The total spin of the ground state of a Heisenberg magnet on a graph of five sites and six bonds

Site i has spin sᵢ and spin vector Sᵢ (ħ = 1). How large can the total spin of a ground state be, and how much does a larger spin cost?
  (a) H = S₁·S₂ + S₁·S₃ + S₂·S₃ + S₂·S₄ + S₃·S₄ + S₄·S₅, with spin 1 on sites 1 and 4; 1/2 on sites 2, 3 and 5
  (b) H = S₁·S₂ + S₁·S₃ + S₂·S₃ + S₂·S₄ + S₃·S₄ + S₄·S₅, with spin 1/2 on sites 1, 2, 3 and 5; 5/2 on site 4
  (c) H = S₁·S₂ + S₁·S₃ + S₂·S₃ + S₂·S₄ + S₃·S₄ + S₄·S₅, with spin 5/2 on sites 1, 2 and 3; 1/2 on sites 4 and 5

Bounds are rounded outwards (lower ones down, upper ones up). Percentages come from the rounded numbers as printed.

(a) First take the state with
  S₁ + S₄ (spin 2) and S₂ + S₃ + S₅ (spin 3/2) coupled to spin 1/2 up, with scalar product −9/2 and ⟨S₁ᶻ⟩ = ⟨S₄ᶻ⟩ = 1/2, ⟨S₂ᶻ⟩ = ⟨S₃ᶻ⟩ = ⟨S₅ᶻ⟩ = −1/6
In a group of sites at its largest spin p, Sᵢ acts as sᵢ/p times the group's spin, and an inner bond gives sᵢsⱼ. The moments follow from a rule: if spins p and q are coupled to total spin S with Sᶻ = S, the first has the mean z component [S(S+1) + p(p+1) − q(q+1)]/(2S + 2). This gives ⟨H⟩ = −3/4 − 3/4 + 1/4 − 3/4 − 3/4 − 3/4 = −7/2 = −3.5.

If the spins of two groups of sites add up to p ≥ q, the scalar product of their spin vectors is at least −q(p + 1). Over all pairs of a group with total spin S, Σ Sᵢ·Sⱼ = [S(S+1) − Σ sᵢ(sᵢ+1)]/2. Two groups of sites whose spins add up to p and q have, at total spin S, a scalar product of at least [S(S+1) − p(p+1) − q(q+1)]/2. When a block's field μ equals one of its allowed values of S, S(S+1)/2 − μS is least there. A multiplet of spin 3/2 or more has a member with Σᵢ Sᵢᶻ ≥ 3/2. On it, write H as the sum of the left sides in
  (17/24)(−S₅ᶻ) ≥ −17/48
  (7/12)[S₁·S₂ − (3/2)(S₁ + S₂)ᶻ] ≥ (7/12)[(15/4 − 2 − 3/4)/2 − 9/4] = −49/48
  (7/12)[S₁·S₃ − (3/2)(S₁ + S₃)ᶻ] ≥ −49/48
  (2/3)[S₄·S₅ − (3/2)(S₄ + S₅)ᶻ] ≥ (2/3)[(15/4 − 2 − 3/4)/2 − 9/4] = −7/6
  (1/6)[S₄·(S₂ + S₅) − (S₂ + S₄ + S₅)ᶻ] ≥ (1/6)[(2 − 2·2)/2 − 1] = −1/3
  (1/6)[S₄·(S₃ + S₅) − (S₃ + S₄ + S₅)ᶻ] ≥ −1/3
  (1/8)(S₁ + S₄)·(S₂ + S₃) ≥ −(1/8)·1·3 = −3/8
  (7/24)[S₁·S₂ + S₁·S₃ + S₂·S₃ − (S₁ + S₂ + S₃)ᶻ] ≥ (7/24)[(2 − 2 − 2·(3/4))/2 − 1] = −49/96
  (17/24)[S₂·S₃ + S₂·S₄ + S₃·S₄ − (S₂ + S₃ + S₄)ᶻ] ≥ (17/24)[(2 − 2·(3/4) − 2)/2 − 1] = −119/96
  (49/24)Σᵢ Sᵢᶻ ≥ 49/16
The shared terms add up: −17/24 − (2/3)·(3/2) − 1/6 − 1/6 + 49/24 = 0 for S₅ᶻ; 7/12 + 1/8 + 7/24 = 1 for S₁·S₂, S₁·S₃; −(7/12)·(3/2) − (7/12)·(3/2) − 7/24 + 49/24 = 0 for S₁ᶻ; −(7/12)·(3/2) − 1/6 − 7/24 − 17/24 + 49/24 = 0 for S₂ᶻ, S₃ᶻ; 2/3 + 1/6 + 1/6 = 1 for S₄·S₅; −(2/3)·(3/2) − 1/6 − 1/6 − 17/24 + 49/24 = 0 for S₄ᶻ; 1/6 + 1/8 + 17/24 = 1 for S₂·S₄, S₃·S₄; 7/24 + 17/24 = 1 for S₂·S₃. So its energy is at least −79/24 ≥ −3.2917.

Every ground state therefore has spin 1/2, and reaching spin 3/2 costs at least −79/24 + 7/2 = 5/24 ≥ 0.2083. Numerically (uncertified) the two energies are −3.633 and −2.555, so that is 19% of the true cost.

(b) First take the state with
  S₂ + S₃ + S₅ (spin 3/2) and S₁ + S₄ (spin 3) coupled to spin 3/2 up, with scalar product −6 and ⟨S₁ᶻ⟩ = 2/5, ⟨S₂ᶻ⟩ = ⟨S₃ᶻ⟩ = ⟨S₅ᶻ⟩ = −3/10, ⟨S₄ᶻ⟩ = 2
This gives ⟨H⟩ = −1/3 − 1/3 + 1/4 − 5/3 − 5/3 − 5/3 = −65/12 ≤ −5.4166.

A multiplet of spin 5/2 or more has a member with Σᵢ Sᵢᶻ ≥ 5/2. On it, write H as the sum of the left sides in
  2(−S₁ᶻ) ≥ −1
  S₄·(S₂ + S₃ + S₅) − 2(S₂ + S₃ + S₄ + S₅)ᶻ ≥ (6 − 35/4 − 15/4)/2 − 4 = −29/4
  S₁·S₂ + S₁·S₃ + S₂·S₃ ≥ (3/4 − 3·(3/4))/2 = −3/4
  2Σᵢ Sᵢᶻ ≥ 5
Here −2 + 2 = 0 for S₁ᶻ; −1·2 + 2 = 0 for S₄ᶻ, S₂ᶻ, S₃ᶻ, S₅ᶻ. So its energy is at least −4.

Every ground state therefore has spin at most 3/2, and reaching spin 5/2 costs at least −4 + 65/12 = 17/12 ≥ 1.4166. Numerically the two energies are −5.478 and −3.145, so that is 61% of the true cost.

(c) First take the state with
  S₁ + S₄ (spin 3) and S₂ + S₃ (spin 5) coupled to spin 2 up, with scalar product −18 and ⟨S₁ᶻ⟩ = −5/3, ⟨S₂ᶻ⟩ = ⟨S₃ᶻ⟩ = 2, ⟨S₄ᶻ⟩ = −1/3
  S₅ᶻ = 1/2
A bond between separate factors of the state gives ⟨Sᵢᶻ⟩⟨Sⱼᶻ⟩. This gives ⟨H⟩ = −15/2 − 15/2 + 25/4 − 3/2 − 3/2 + (−1/3)·(1/2) = −143/12 ≤ −11.9166.

A multiplet of spin 7/2 or more has a member with Σᵢ Sᵢᶻ ≥ 7/2. On it, write H as the sum of the left sides in
  (3/2)(−S₄ᶻ) ≥ −3/4
  (3/2)(−S₅ᶻ) ≥ −3/4
  S₄·S₅ − (S₄ + S₅)ᶻ ≥ (2 − 2·(3/4))/2 − 1 = −3/4
  S₄·(S₂ + S₃) ≥ −(1/2)·6 = −3
  S₁·S₂ + S₁·S₃ + S₂·S₃ − (5/2)(S₁ + S₂ + S₃)ᶻ ≥ (35/4 − 3·(35/4))/2 − 25/4 = −15
  (5/2)Σᵢ Sᵢᶻ ≥ 35/4
Here −3/2 − 1 + 5/2 = 0 for S₄ᶻ, S₅ᶻ; −1·(5/2) + 5/2 = 0 for S₁ᶻ, S₂ᶻ, S₃ᶻ. So its energy is at least −23/2 = −11.5.

Every ground state therefore has spin at most 5/2, and reaching spin 7/2 costs at least −23/2 + 143/12 = 5/12 ≥ 0.4166. Numerically the two energies are −14.877 and −8.863, so that is 6.9% of the true cost.